Li₂He⁷⁺ as an equilateral triangle: a lower bound from the local energy, built term by term

An electron moves around these fixed nuclei, with positions (x, y, z) in bohr:
  1: charge 2 at (0.452, 0, 0)
  2: charge 3 at (−0.067, 0.3, 0)
  3: charge 3 at (−0.067, −0.3, 0)
E is the ground-state energy. In atomic units, without the constant repulsion between the nuclei, H = −∇²/2 + V, where V is the sum over the nuclei of −(charge)/(distance from the nucleus). Write Δ for ∇².
A variational calculation with many Gaussians gives E ≈ −14.180 (computed). The task is to prove a lower bound without a basis set.

Terms that are alike share a coefficient, and are written as sums:
  Σ is over all the nuclei
  Σ_A is over nucleus 1
  Σ_B is over nuclei 2 and 3
  Σ_K is over the pairs (1, 2) and (1, 3), 0.60 apart
  Σ_L is over the pair (2, 3), 0.60 apart
  Σ_T is over the triple (1, 2, 3)
Inside a sum, a, b and d are the electron's distances from the first, second and third nucleus. So |∇a| = 1 and Δa = 2/a, and c = ∇a·∇b is the cosine of the angle between the directions to the two nuclei. Also r² = x² + y² + z².

The local energy of φ = exp(−S) is
  W = Hφ/φ = V + ΔS/2 − |∇S|²/2.
For any state ψ, integration by parts gives ⟨ψ|H − W|ψ⟩ = ∫|∇ψ − ψ∇φ/φ|²/2 ≥ 0, so E ≥ inf W (Barta's inequality). Here S must be finite inside the region. It may have cusps, but no kink across a surface, which would add a delta function to W. W is concave in the coefficients of S, so optimizing them is a convex problem with one constraint for each configuration, and only a few constraints are active. Adding a multiple of f to S changes W at the rate Δf/2 − ∇S·∇f. It can raise the best bound by at most its coefficient times the sum of these rates, weighted by the active constraints' Lagrange multipliers. Limits are for ε → 0⁺. Where W diverges, the constraint is that its leading coefficient is not negative, and the rates are those of that coefficient. The rates use the printed coefficients. Multipliers and optimized values are only computed. The multipliers add up to 1, apart from those where W diverges, and negligible ones are left out. “Proved” means that W ≥ the bound was verified for all configurations by interval arithmetic on boxes, with 1/r as a coordinate far away, and with each pole bounded through its coefficient. Proved bounds are rounded down, and the gaps and their percentages come from the bounds and E as printed.

Start with S = α Σ_A(a) + β Σ_B(a), a product of orbitals on all the nuclei. W's poles at the nuclei must not be negative, so α ≥ 2 and β ≥ 3. But far away all the ∇a are parallel, so |∇S|² tends to at least 64, and the best bound is only −32. S needs each cusp only near its own nucleus.

Each new term comes from a scan of simple ones, with additive constants sized from the variational calculation. Every candidate in turn is added, with all the coefficients roughly optimized, and one is picked by how close its bound comes to the computed E, with a penalty for a long formula. The other candidates shown are sampled afterwards, favouring those that gain, but leaving out any that beat it or nearly tie. Pairs of the candidates shown are tried too, though some may be skipped. A pair is kept only if it looks clearly better than those tried that include the term picked and have no tiny coefficient. The search also tries dropping a term that it added earlier, or changing any additive constant in it. These tries are reported only when they are adopted.

Round 1. About 170 candidates are tried for a term γf, including these:
  f = ln(0.03 Σ_A(exp(−1.5a)) + Σ_B(exp(−1.5a))).
  f = Σ_L(1/(0.5 + ab)), Δf = Σ_L(−2a/(b(0.5 + ab)²) − 2b/(a(0.5 + ab)²) − 2c/(0.5 + ab)² + 2a²/(0.5 + ab)³ + 2b²/(0.5 + ab)³ + 4abc/(0.5 + ab)³).
  f = Σ_T(abd/(a + b + d)³).
  f = Σ_K(a/(0.3 + b)), Δf = Σ_K(2/(a(0.3 + b)) − 2a/(b(0.3 + b)²) − 2c/(0.3 + b)² + 2a/(0.3 + b)³).
  f = ln(0.5 Σ_A(exp(−1.5a)) + Σ_B(exp(−1.5a))).
  f = Σ_A(ln(0.3 + a)), Δf = Σ_A(2/(a(0.3 + a)) − 1/(0.3 + a)²).
  f = Σ_K(ab/(a + b)), Δf = Σ_K(2a/(b(a + b)) + 2b/(a(a + b)) + 2c/(a + b) − 2a(2 + c)/(a + b)² − 2b(2 + c)/(a + b)² + 4ab(1 + c)/(a + b)³).
With all the coefficients optimized again:
  f | best γ | bound
  ln(0.03 Σ_A(exp(−1.5a)) + Σ_B(exp(−1.5a))) | −4.8 | −18.4
  Σ_L(1/(0.5 + ab)) | −1.6 | −20.3
  Σ_T(abd/(a + b + d)³) | 14 | −19.4
  Σ_K(a/(0.3 + b)) | −0.73 | −19.5
  ln(0.5 Σ_A(exp(−1.5a)) + Σ_B(exp(−1.5a))) | −4.0 | −14.6
  Σ_A(ln(0.3 + a)) | 0.18 | −28.3
  Σ_K(ab/(a + b)) | 3.2 | −18.4
Keep ln(0.5 Σ_A(exp(−1.5a)) + Σ_B(exp(−1.5a))), so that S = α Σ_A(a) + β Σ_B(a) + γ ln(0.5 Σ_A(exp(−1.5a)) + Σ_B(exp(−1.5a))).
With γ = −4, β = −0.57 and α = −0.2, E ≥ −14.63 is proved, which leaves a gap of 0.45 to the computed E.
At the optimum, the active constraints are:
  (1) (−0.07, 0.29, 0.22), 0.22 from nucleus 2: multiplier 0.71
  (2) (0.09, 0, 0.27), 0.43 from nuclei 2 and 3: multiplier 0.21
  (3) (0.57, 0, 0), 0.12 from nucleus 1: multiplier 0.08

Round 2. About 160 candidates are tried for a term δf, including these:
  f = Σ_B(1/(0.05 + a²)), Δf = Σ_B(8a²/(0.05 + a²)³ − 6/(0.05 + a²)²).
  f = x²y²/(0.05 + r²)³, Δf = 2x²/(0.05 + r²)³ + 2y²/(0.05 + r²)³ − 66x²y²/(0.05 + r²)⁴ + 48r²x²y²/(0.05 + r²)⁵.
  f = √(0.5 + r²), Δf = 3/√(0.5 + r²) − r²/((0.5 + r²)√(0.5 + r²)).
  f = x²y²/(0.5 + r²)³, Δf = 2x²/(0.5 + r²)³ + 2y²/(0.5 + r²)³ − 66x²y²/(0.5 + r²)⁴ + 48r²x²y²/(0.5 + r²)⁵.
With all the coefficients optimized again:
  f | rates at (1), (2), (3) | weighted sum | best δ | bound
  Σ_B(1/(0.05 + a²)) | 64, 67, 42 | 63 | 0.0013 | −14.57
  x²y²/(0.05 + r²)³ | 9.1, 3.6, 6.2 | 7.7 | 0.0026 | −14.61
  √(0.5 + r²) | 0.27, 0.79, −1.3 | 0.25 | 0.91 | −14.42
  x²y²/(0.5 + r²)³ | 0.25, 0.041, 0.58 | 0.23 | 0.085 | −14.61
Keep √(0.5 + r²), so that S = α Σ_A(a) + β Σ_B(a) + γ ln(0.5 Σ_A(exp(−1.5a)) + Σ_B(exp(−1.5a))) + δ√(0.5 + r²).
With δ = 0.9, γ = −4.46, β = −1.082 and α = −0.39, E ≥ −14.44 is proved, which leaves a gap of 0.26.
At the optimum, the active constraints are:
  (1) (−0.051, 0.241, 0.175), 0.19 from nucleus 2: multiplier 0.56
  (2) (0.74, 0, 0), 0.29 from nucleus 1: multiplier 0.33
  (3) (0.07, 0, 0.13), 0.35 from nuclei 2 and 3: multiplier 0.11

Round 3. About 160 candidates are tried for a term ηf, including these:
  f = Σ_L(1/(a² + b²)), Δf = Σ_L(−12/(a² + b²)² + 8a²/(a² + b²)³ + 8b²/(a² + b²)³ + 16abc/(a² + b²)³).
  f = Σ_A(ln(0.5 + a²)), Δf = Σ_A(6/(0.5 + a²) − 4a²/(0.5 + a²)²).
  f = Σ_K((a − b)²/(a + b)²), Δf = Σ_K(4(a − b)/(a(a + b)²) − 4(a − b)/(b(a + b)²) + 4(1 − c)/(a + b)² − 4(a − b)²/(a(a + b)³) − 4(a − b)²/(b(a + b)³) + 12(1 + c)(a − b)²/(a + b)⁴).
  f = Σ_L(1/(0.5 + ab)).
  f = Σ_A(a²/(1 + a)), Δf = Σ_A(6/(1 + a) − 6a/(1 + a)² + 2a²/(1 + a)³).
  f = ln(Σ(exp(−3a))), for which, with m for the sum, ∇m = Σ((−3 exp(−3a))∇a), Δm = Σ((9 − 6/a) exp(−3a)) and Δf = Δm/m − |∇m|²/m².
  f = Σ_L(1/(a + b)), Δf = Σ_L(−2/(a(a + b)²) − 2/(b(a + b)²) + 4(1 + c)/(a + b)³).
With all the coefficients optimized again:
  f | rates at (1), (2), (3) | weighted sum | best η | bound
  Σ_L(1/(a² + b²)) | 5.8, 7.3, −41 | 1.1 | no gain (meaning under about 1% of what is left to gain)
  Σ_A(ln(0.5 + a²)) | 0.54, 0.055, 3.7 | 0.73 | 0.095 | −14.370
  Σ_K((a − b)²/(a + b)²) | 1.5, 4.9, 8.8 | 3.4 | 0.012 | −14.389
  Σ_L(1/(0.5 + ab)) | −2.7, 4.5, −2.0 | −0.25 | −0.044 | −14.418
  Σ_A(a²/(1 + a)) | 0.39, −0.0033, 1.6 | 0.39 | 0.23 | −14.349
  ln(Σ(exp(−3a))) | −3.0, 5.3, −2.5 | −0.21 | −0.15 | −14.404
  Σ_L(1/(a + b)) | −0.492, 2.85, −4.84 | 0.13 | no gain
Keep Σ_A(a²/(1 + a)), so that S = α Σ_A(a) + β Σ_B(a) + γ ln(0.5 Σ_A(exp(−1.5a)) + Σ_B(exp(−1.5a))) + δ√(0.5 + r²) + η Σ_A(a²/(1 + a)).
With η = 0.23, δ = 0.97, γ = −4.44, β = −1.081 and α = −0.525, E ≥ −14.351 is proved, which leaves a gap of 0.17.
At the optimum, the active constraints are:
  (1) (−0.101, 0.303, 0.18), 0.18 from nucleus 2: multiplier 0.48
  (2) (0.1, 0, 0), 0.34 from nuclei 2 and 3: multiplier 0.25
  (3) (−0.29, 0.57, 0.67), 0.76 from nucleus 2: multiplier 0.15
  (4) (0.63, 0, 0), 0.18 from nucleus 1: multiplier 0.12

Round 4. About 140 candidates are tried for a term ζf, including these:
  f = (x³ − 3xy²)/(0.5 + r²)², Δf = −36x³/(0.5 + r²)³ + 108xy²/(0.5 + r²)³ + 24r²x³/(0.5 + r²)⁴ − 72r²xy²/(0.5 + r²)⁴.
  f = ln(2 Σ_A(exp(−6a)) + Σ_B(exp(−6a))).
  f = Σ_T(1/(a + b + d)).
  f = Σ_K(ln(a + b)), Δf = Σ_K(2/(a(a + b)) + 2/(b(a + b)) − 2(1 + c)/(a + b)²).
With all the coefficients optimized again:
  f | rates at (1), (2), (3), (4) | weighted sum | best ζ | bound
  (x³ − 3xy²)/(0.5 + r²)² | −2.5, −0.22, −1.2, −7.1 | −2.3 | −0.023 | −14.323
  ln(2 Σ_A(exp(−6a)) + Σ_B(exp(−6a))) | −6.2, −1.4, 21, −5.8 | −0.87 | −0.013 | −14.345
  Σ_T(1/(a + b + d)) | 1.7, −8.1, 1.4, 3.2 | −0.62 | −0.011 | −14.346
  Σ_K(ln(a + b)) | −3.26, 15.6, −7.66, −8.07 | 0.22 | no gain
Keep (x³ − 3xy²)/(0.5 + r²)², so that S = α Σ_A(a) + β Σ_B(a) + γ ln(0.5 Σ_A(exp(−1.5a)) + Σ_B(exp(−1.5a))) + δ√(0.5 + r²) + η Σ_A(a²/(1 + a)) + ζ(x³ − 3xy²)/(0.5 + r²)².
With ζ = −0.02, η = 0.2, δ = 0.97, γ = −4.4, β = −1.051 and α = −0.506, E ≥ −14.326 is proved, which leaves a gap of 0.15.
At the optimum, the active constraints are:
  (1) (−0.012, 0.29, 0.185), 0.19 from nucleus 2: multiplier 0.72
  (2) (0, 0.36, 0.85), 0.85 from nucleus 2: multiplier 0.17
  (3) (0.1, 0, 0), 0.34 from nuclei 2 and 3: multiplier 0.08
  (4) (−0.88, 0, 0), 0.87 from nuclei 2 and 3: multiplier 0.02
  (5) (0.5, 0, 0), 0.048 from nucleus 1: multiplier 0.01

Round 5. About 140 candidates are tried for a term κf, including these:
  f = x²y²/(0.1 + r²)³, Δf = 2x²/(0.1 + r²)³ + 2y²/(0.1 + r²)³ − 66x²y²/(0.1 + r²)⁴ + 48r²x²y²/(0.1 + r²)⁵.
  f = x²y²/(0.05 + r²)³.
  f = y²/√(0.05 + r²), Δf = −7y²/((0.05 + r²)√(0.05 + r²)) + 3r²y²/((0.05 + r²)²√(0.05 + r²)) + 2/√(0.05 + r²).
  f = 1/(0.5 + r²), Δf = 8r²/(0.5 + r²)³ − 6/(0.5 + r²)².
With all the coefficients optimized again:
  f | rates at (1), (2), (3), (4), (5) | weighted sum | best κ | bound
  x²y²/(0.1 + r²)³ | 8.1, 0.15, 7.5, 1.2, 5.8 | 6.5 | 0.0049 | −14.294
  x²y²/(0.05 + r²)³ | 18, 0.18, 46, 1.4, 9.3 | 17 | 0.0013 | −14.311
  y²/√(0.05 + r²) | −1.3, 0.27, 4.1, 1.1, 1.8 | −0.52 | −0.010 | −14.320
  1/(0.5 + r²) | −0.70, 4.4, −11, 4.7, 4.7 | −0.50 | −0.019 | −14.319
Keep x²y²/(0.1 + r²)³, so that S = α Σ_A(a) + β Σ_B(a) + γ ln(0.5 Σ_A(exp(−1.5a)) + Σ_B(exp(−1.5a))) + δ√(0.5 + r²) + η Σ_A(a²/(1 + a)) + ζ(x³ − 3xy²)/(0.5 + r²)² + κx²y²/(0.1 + r²)³.
With κ = 0.005, ζ = −0.025, η = 0.2, δ = 0.95, γ = −4.393, β = −1.044 and α = −0.505, E ≥ −14.298 is proved, which leaves a gap of 0.12.

In all, S = −0.505 Σ_A(a) − 1.044 Σ_B(a) − 4.393 ln(0.5 Σ_A(exp(−1.5a)) + Σ_B(exp(−1.5a))) + 0.95√(0.5 + r²) + 0.2 Σ_A(a²/(1 + a)) − 0.025(x³ − 3xy²)/(0.5 + r²)² + 0.005x²y²/(0.1 + r²)³
gives E ≥ −14.298. The gap is 0.83% of the binding energy, −E.